Relaxation rate of a kinetically constrained three-state chain

In equilibrium the sites of an infinite chain independently hold 0, 1 or 2, with probabilities 1/2, 1/4 and 1/4. Site i is redrawn at rate 1 in the surroundings 0·1, 1·1, 1·2, 2·0, 2·1, 2·2 (the dot is site i), and is frozen otherwise. Bound the generator's gap Δ.

All bounds are rounded outwards (lower ones down, upper ones up). The percentage width comes from the printed bounds.

Minus the generator is H = Σhᵢ, where hᵢ = g(1 − average over site i), and the rate g depends on the context, which is written with a dot for that site. A site with 1 on its right is always mobile, so that string can spread to free any site, and only constants are invariant.

On 2 free sites (in parentheses) between fixed ones, the slowest blocks of H are
0(00,01,02,10,11,12,20,21,22)1 (and 1 more with this spectrum): [[2,−1,−1,0,0,0,0,0,0], [−2,5,−1,0,−1,0,0,−1,0], [−2,−1,3,0,0,0,0,0,0], [0,0,0,2,−1,−1,0,0,0], [0,−2,0,−2,6,−1,0,−1,0], [0,0,0,−2,−1,3,0,0,0], [0,0,0,0,0,0,2,−1,−1], [0,−2,0,0,−1,0,−2,6,−1], [0,0,0,0,0,0,−2,−1,3]]/4, characteristic polynomial x(x − 1)⁴(4x² − 8x + 1)², eigenvalues 0, (2 − √3)/2 (×2), 1 (×4), (2 + √3)/2 (×2)
0(01,11,20,21,22)0: [[2,−1,0,−1,0], [−2,3,0,−1,0], [0,0,2,−1,−1], [−2,−1,−2,6,−1], [0,0,−2,−1,3]]/4, eigenvalues 0, 1/4, 1 (×2), 7/4
0(01,10,11,12,20,21,22)2 (and 1 more with this spectrum): [[2,0,−1,0,0,−1,0], [0,2,−1,−1,0,0,0], [−2,−2,6,−1,0,−1,0], [0,−2,−1,3,0,0,0], [0,0,0,0,2,−1,−1], [−2,0,−1,0,−2,6,−1], [0,0,0,0,−2,−1,3]]/4, characteristic polynomial x(x − 1)²(8x² − 16x + 5)(4x² − 8x + 1), eigenvalues 0, (2 − √3)/2, (4 − √6)/4, 1 (×2), (4 + √6)/4, …

Upper bounds. A test function Σₓe^(ikx)uₓ gives Δ ≤ f/S, its Dirichlet form over its variance, per site. Below, [w] is 1 where the string w occurs and 0 elsewhere. For u = [000] at k = 0, f sums probability × rate × |change|² over one direction of each move that contributes: 00(1→0)1 1/64 × 1/2 × 1; 00(2→0)1 1/64 × 1/2 × 1; 2(1→0)00 1/64 × 1/2 × 1; 2(2→0)00 1/64 × 1/2 × 1. S is the Fourier sum of the covariances at all distances. The best few distinct bounds from each length of string, with k the best multiple of π/2 or π/3 for each u:
u | mean | covariance at distance 0, 1, … | k | S | f | Δ ≤
[0] | 1/2 | 1/4 | 0 | 1/4 | 1/8 | 1/2
[00] | 1/4 | 3/16, 1/16 | 0 | 5/16 | 1/16 | 1/5
[02] | 1/8 | 7/64, −1/64 | π | 9/64 | 7/128 | 7/18
[000] | 1/8 | 7/64, 3/64, 1/64 | 0 | 15/64 | 1/32 | 2/15
[002] | 1/16 | 15/256, −1/256, −1/256 | π/2 | 17/256 | 5/256 | 5/17
Optimizing u on 1, 2, 3, 4, 5 sites (2, 6, 18, 54, 162 parameters, 0.1 s) gives Δ ≤ 1/2, 0.142, 0.0669, 0.0440, 0.0328 at k = 0.

Lower bounds. Let εₘ be the least nonzero level of m consecutive terms with the worst fixed boundary. Terms more than 1 apart commute, so their products are ≥ 0, and ‖h‖ ≤ 1. Squaring the block and adding its translates, as Knabe did, then gives Δ ≥ (mεₘ − 1)/(m − 1), which no length below makes positive. More flexibly, a semidefinite program makes Σᵢⱼhᵢhⱼ/(m − |i − j|) − γΣhᵢ/m + Y⊗1 − 1⊗Y ≥ 0 on the block, where Y acts on the excited states of m − 1 terms, within each class of strings that they connect. Over all translates Y cancels and only distant products are missing, so H² ≥ γH and Δ ≥ γ.
m | largest matrix | εₘ ≥ | that boundary | unknowns in Y | γ | seconds
2 | 9 | 0.1339 | 0…1 | 18 | fails (≈ −0.57) | 0.02
3 | 27 | 0.0247 | 0…0 | 260 | fails (≈ −0.080) | 0.07
4 | 81 | 0.0240 | 0…0 | 2859 | 0.000142 | 7
5 | 243 | 0.0192 | 0…1 | – | not run | 0.3

What mattered at m = 4. Each version of that inequality is limited by a worst block state (uncertified), whose products at distance 0, 1, … add up to about the best γ, in units of its energy. With Y = 0 it has 11, 39, 39, 11% of its energy on successive terms, whereas Y forces equal shares.
version | % of its energy in the leading contexts | products by distance | γ
Y = 0 | 0·1: 40, 2·0: 40, 2·1: 8, 1·1: 6, the rest: 6 | 1.000, −1.331, 0.053, 0.002 | none
no products beyond distance 1 | 0·1: 32, 2·0: 32, 1·1: 11, 2·2: 11, the rest: 14 | 1.000, −1.240 | none
full | 0·1: 39, 2·0: 39, 1·2: 7, 1·1: 7, the rest: 8 | 1.0000, −1.1412, 0.1331, 0.0082 | 0.000142

So 0.000142 ≤ Δ ≤ 0.0328, a width of 99.6% of the upper bound.